An electron and a repulsive charge in a 60° sector with a Neumann wall: local-energy bounds

In effective atomic units, H = −½∇² + 1/r acts in the 2D continuum region r < 2, 0 < φ < π/3, with ∂ψ/∂r = 0 at r = 2 and ψ = 0 on the flat part of the boundary. Bound E, the lowest level with the angular factor sin 3φ, from both sides. Levels are counted within that sector.

Bounds, including intermediate ones, are rounded outwards (lower ones down, upper ones up). Gaps and shortfalls come from the printed numbers.

Since 1/r ≥ 0.5, and the lowest level without it is at least 2.206, E ≥ 2.706.

The angular factor is an eigenfunction of the angular Laplacian with eigenvalue −9. Put r = 2x and write the radial function as r³ f(x). On 0 < x < 1,
  Hf = [−x f″ − 7f′ + 4f]/(8x).
The boundary condition is f′(1) = −3f(1). If f > 0 inside, E lies between the extremes of the local energy e = Hf/f (Barta). For e to stay finite, f needs f′(0) = (4/7)f(0) (the cusp).

For f = a₀ + a₁x + a₂x² that means 4a₀ − 7a₁ = 0 and 3a₀ + 4a₁ + 5a₂ = 0, so f = 35 + 20x − 37x². Then e = (168 − 37x)/(70 + 40x − 74x²), which is least near x = 0.39 and greatest at x = 1, so 2.06 ≤ E ≤ 131/36.

Degree 7 allows:
  f = 119 + 68x − 151x² − 78x³ + 70x⁴ + 59x⁵ − 52x⁶ + 10x⁷,
  f′ = 68 − 302x − 234x² + 280x³ + 295x⁴ − 312x⁵ + 70x⁶,
  f″ = −302 − 468x + 840x² + 1180x³ − 1560x⁴ + 420x⁵,
  8x·Hf = 2688x + 1502x² − 3112x³ − 2965x⁴ + 3980x⁵ − 1118x⁶ + 40x⁷,
  e = (2688 + 1502x − 3112x² − 2965x³ + 3980x⁴ − 1118x⁵ + 40x⁶)/(952 + 544x − 1208x² − 624x³ + 560x⁴ + 472x⁵ − 416x⁶ + 80x⁷).
Expand both polynomials in x^j(1 − x)^(7 − j):
j | numerator | denominator | ratio
0 | 2688 | 952 | 2.8235
1 | 20318 | 7208 | 2.8188
2 | 62348 | 22048 | 2.8278
3 | 98085 | 34816 | 2.8172
4 | 85120 | 30184 | 2.8200
5 | 40890 | 14480 | 2.8239
6 | 10152 | 3600 | 2.8200
7 | 1015 | 360 | 2.8194
The denominators are positive, so f has no other zero and e is a weighted mean of the ratios. Rows 3 and 2, rounded outwards, prove 2.8172 ≤ E ≤ 2.8279. Subdivision sharpens that to 2.8194 ≤ E ≤ 2.8236, with e least at x = 1.

The next level in the sector is Δ ≈ 6.09 higher. Polynomials fitted to flatten e about a numerical solution's energy, checked exactly, give:
degree | lower | upper | gap/Δ | seconds
4 | 2.70 | 2.89 | 0.031 | 0.006
6 | 2.8182 | 2.8231 | 8.0e-4 | 0.01
8 | 2.820535 | 2.820617 | 1.3e-5 | 0.01
10 | 2.82057611 | 2.82057700 | 1.5e-7 | 0.02

At E ≈ 2.8206 the eigenfunction's series begins 1 + 0.571x − 1.27x² − 0.665x³ + 0.648x⁴ + 0.320x⁵, and f/119 begins 1 + 0.571x − 1.27x² − 0.655x³ + 0.588x⁴ + 0.496x⁵. The printed f of degree 7 has ⟨r⟩ ≈ 1.679, against 1.679 for the eigenfunction (both uncertified). Its bounds are 6.9e-4 Δ apart, while its mean energy is only 5.0e-9 Δ above E (from unrounded values). The comparison bound falls short of the best upper bound by 0.019 Δ (potential's minimum).

Local-energy bounds on the same level as the outer wall moves:
outer wall's r | lower | upper
1.4 | 5.3811 | 5.3812
1.8 | 3.4066 | 3.4067
2 | 2.8205 | 2.8206
2.6 | 1.7775 | 1.7776